Relaxation rate of a birth–death process with stimulated and spontaneous emission

A count n = 0, 1, 2, … rises by one at rate b(n) = 0.2n(n − 1) + 3(n + 1) (pairwise autocatalysis + stimulated and spontaneous emission) and falls by one at rate d(n) = 2n + n(n − 1) (decay + pairwise competition). Bound the generator's gap Δ, with no cut-off on n.

Bounds are rounded outwards (lower ones down, upper ones up), and the constant B in Hardy's inequality is rounded up. Percentages come from the printed bounds.

For any observable f, the differences f(n+1) − f(n) decay under a tridiagonal matrix whose row n is −d(n), a(n) = b(n) + d(n+1), −b(n+1). Constants drop out, so its lowest level is Δ. A positive trial vector with successive ratios v(n) gives Chen's Barta-type bound Δ ≥ inf κ(n), κ = a(n) − d(n)/v(n−1) − b(n+1)v(n).
With v = 1, κ = 1.6n − 1, and runs −1, 0.6, 2.2, 3.8, 5.4, 7, …. Its least value is at n = 0, and gives no bound.

From π(n+1)/π(n) = b(n)/d(n+1), the equilibrium π runs 0.15, 0.22, 0.22, 0.17, 0.11, 0.066, 0.034, 0.017, 0.0075, 0.0032, …, with median 2. Hardy's inequality gives Δ ≥ 1/(4B), where B is the largest product of a tail's probability and the resistance Σ1/(πb) between it and the median. From the unrounded π, the largest on each side are 0.1463 × 3.038 for n ≤ 0 and 0.2430 × 0.9256 for n ≥ 4. So Δ ≥ 1/(4 × 0.445) ≥ 0.561.

To force κ ≥ x, take p(n) = b(n+1)v(n) from the pivots p(n) = a(n) − x − b(n)d(n)/p(n−1):
n | b | d | a | p at x = 2.29, rounded down | at 2.31, up
0 | 3 | 0 | 5 | 2.71 | 2.69
1 | 6 | 2 | 12 | 5.28 | 5.23
2 | 9.4 | 6 | 21.4 | 8.42 | 8.31
3 | 13.2 | 12 | 33.2 | 12 | 11.9
4 | 17.4 | 20 | 47.4 | 16.1 | 15.9
5 | 22 | 30 | 64 | 20.7 | 20.2
6 | 27 | 42 | 83 | 25.9 | 24.6
7 | 32.4 | 56 | 104.4 | 32 | 28.4
8 | 38.2 | 72 | 128.2 | 39.9 | 29.1
9 | 44.4 | 90 | 154.4 | 51.9 | 14.8
10 | 51 | 110 | 183 | – | −198
As p(9) ≥ b(10), continue with v = 1. Then κ(10 + j) − 2.29 ≥ 1.6j + 12.71 ≥ 0, so Δ ≥ 2.29. The pivot −198 shows that a finite block has a level at or below 2.31, so Δ ≤ 2.31.

The same two tests, with x optimized:
pivots kept | tail v | Δ ≥ | Δ ≤ | width over the best upper bound | seconds
2 | 1 | 0.133 | 3.58 | 150% | 0.03
4 | 1 | 1.70 | 2.68 | 43% | 0.03
6 | 1 | 2.206 | 2.41 | 8.9% | 0.03
9 | 1 | 2.2958 | 2.3096 | 0.60% | 0.03
11 | 1 | 2.29963 | 2.3016 | 0.086% | 0.02
13 | 1 | 2.30006 | 2.30032 | 0.011% | 0.03
15 | 1 | 2.30011 | 2.30015 | 0.0017% | 0.03

So 2.30011 ≤ Δ ≤ 2.30015, a width of 0.0017% of the upper bound. Hardy reaches 24% of that bound. The test function n has ⟨b⟩/Var n ≈ 11.52/3.416, about 1.47 times that bound (uncertified).